The magnetization curve of a spin-½ Heisenberg strip with three sites, two triangles and four squares per cell

Each cell n ∈ ℤ has spins aₙ, bₙ and cₙ of length ½ (ħ = 1), and

H = H₀ − h Sᶻ_total, with H₀ = Σₙ [aₙ·bₙ + aₙ·cₙ + aₙ·bₙ₊₁ + bₙ·cₙ + bₙ·bₙ₊₁ + cₙ·aₙ₊₁ + cₙ·aₙ₊₂].

Bound M, the ground state's Sᶻ per cell, for h ≥ 0.

Bounds on energies, M and h are rounded outwards (lower ones down, upper ones up). Widths come from the printed bounds.

Let e(h) be the ground-state energy per cell. At h = 2.4, the translates of

K = 1.25 a₂·b₂ − 0.25 a₃·b₃ + a₂·c₂ + a₂·b₃ + b₂·c₂ + b₂·b₃ + 0.55 c₁·a₂ + 0.45 c₂·a₃ + c₁·a₃ − 1.5 aᶻ₂ − 0.9 aᶻ₃ − 1.4 bᶻ₂ − bᶻ₃ − 1.25 cᶻ₁ − 1.15 cᶻ₂

add up to H. The lowest sectors of K begin at −2.598 for total Sᶻ = 0 (20 states), −2.892 for 1 (15), −2.865 for 2 (6) and −1.85 for 3 (1). So e(2.4) ≥ −2.892.

Below, L ≤ e comes in the same way from clusters of up to ten spins, with the best added operator that cancels between translates. These are separate certificates, which are not printed, and L(2.4) = −2.585 improves on the bound from K. A matrix-product state with ⟨H₀⟩ ≤ ε and magnetization m (both rounded safely) gives e ≤ U = ε − hm, rounded up. Reversing all spins shows that M ≥ 0 for h > 0. A ground state at h is a trial state at h′, so (h′ − h)M ≤ U(h) − L(h′), and the best h′ on each side gives the last column. A cluster certificate proves M = 1.5 for h > 3.867.

h | ε | m | U | L | proved M
0 | −1.7113 | 0 | −1.7113 | −1.805 | within ±0.20
0.3 | −1.7015 | 0.0579 | −1.7188 | −1.81 | 0 to 0.28
0.6 | −1.663 | 0.1417 | −1.748 | −1.835 | 0 to 0.36
0.9 | −1.5844 | 0.246 | −1.8058 | −1.883 | 0.0008 to 0.46
1.2 | −1.4345 | 0.3867 | −1.8985 | −1.964 | 0.10 to 0.54
1.5 | −1.2934 | 0.5 | −2.0434 | −2.077 | 0.26 to 0.59
1.8 | −1.2934 | 0.5 | −2.1934 | −2.221 | 0.38 to 0.66
2.1 | −1.2278 | 0.5313 | −2.3435 | −2.392 | 0.44 to 0.78
2.4 | −0.793 | 0.728 | −2.5402 | −2.585 | 0.53 to 0.89
2.7 | −0.4731 | 0.8534 | −2.7772 | −2.807 | 0.64 to 1.00
3 | −0.1144 | 0.9795 | −3.0529 | −3.077 | 0.81 to 1.11
3.3 | 0.1991 | 1.0785 | −3.3599 | −3.384 | 0.94 to 1.24
3.6 | 0.6552 | 1.2105 | −3.7026 | −3.73 | 1.06 to 1.33
3.9 | 1.75 | 1.5 | −4.1 | −4.1 | 1.5

The trial states stay at m ≈ 1/2 (1/3 of saturation) from h = 1.5 to 1.8, but with U − L up to 0.0336 there, M is held only loosely. The trial state at h = 1.5 has, averaged over n, ⟨aᶻₙ⟩ = −0.248, ⟨bᶻₙ⟩ = 0.366, ⟨cᶻₙ⟩ = 0.382, ⟨aₙ·bₙ⟩ = −0.317, ⟨aₙ·cₙ⟩ = −0.248, ⟨aₙ·bₙ₊₁⟩ = −0.400, ⟨bₙ·cₙ⟩ = 0.143, ⟨bₙ·bₙ₊₁⟩ = 0.172, ⟨cₙ·aₙ₊₁⟩ = −0.346 and ⟨cₙ·aₙ₊₂⟩ = −0.298.

At h = 1.8, the rows 1.5 and 2.4 give (−2.077 + 2.1934)/0.3 ≤ M ≤ (−2.1934 + 2.585)/0.6. That interval depends on the cluster (a run of sites in the order a₁, b₁, c₁, a₂, …) as follows. The row c₁…b₃ beats the −2.892 of K on the same cluster, because K has only simple weights and no other added operator.

best of up to three clusters of each length, by the sum of both L | L(1.5) | L(2.4) | M(1.8) | width, as a part of saturation | time
c₁…b₃ | −2.412 | −2.759 | 0 to 0.95 | 63% | 0.1 s
c₁…c₃ | −2.298 | −2.706 | 0 to 0.86 | 57% | 0.2 s
a₁…b₃ | −2.173 | −2.635 | 0.06 to 0.74 | 45% | 0.3 s
c₁…b₄ | −2.111 | −2.599 | 0.27 to 0.68 | 27% | 2 s
first table (up to 10 spins) | −2.077 | −2.585 | 0.38 to 0.66 | 19% | 11 s

The rounded table can't prove an exactly flat plateau, but it limits how wide one can be. A state of magnetization M has ⟨H₀⟩ ≥ L + hM for every row of the first table. To be a ground state it must lie at or below every trial energy, which is possible only between the fields listed here for chosen values of M.

M | ⟨H₀⟩ ≥ | lowest h | highest h
0 | −1.805 | 0 | (−1.5844 + 1.805)/0.246 ≤ 0.90
1/2 | −1.321 | (−1.321 + 1.5844)/(0.5 − 0.246) ≥ 1.03 | (−0.793 + 1.321)/(0.728 − 0.5) ≤ 2.32
1 | −0.077 | (−0.077 + 0.4731)/(1 − 0.8534) ≥ 2.70 | (0.6552 + 0.077)/(1.2105 − 1) ≤ 3.48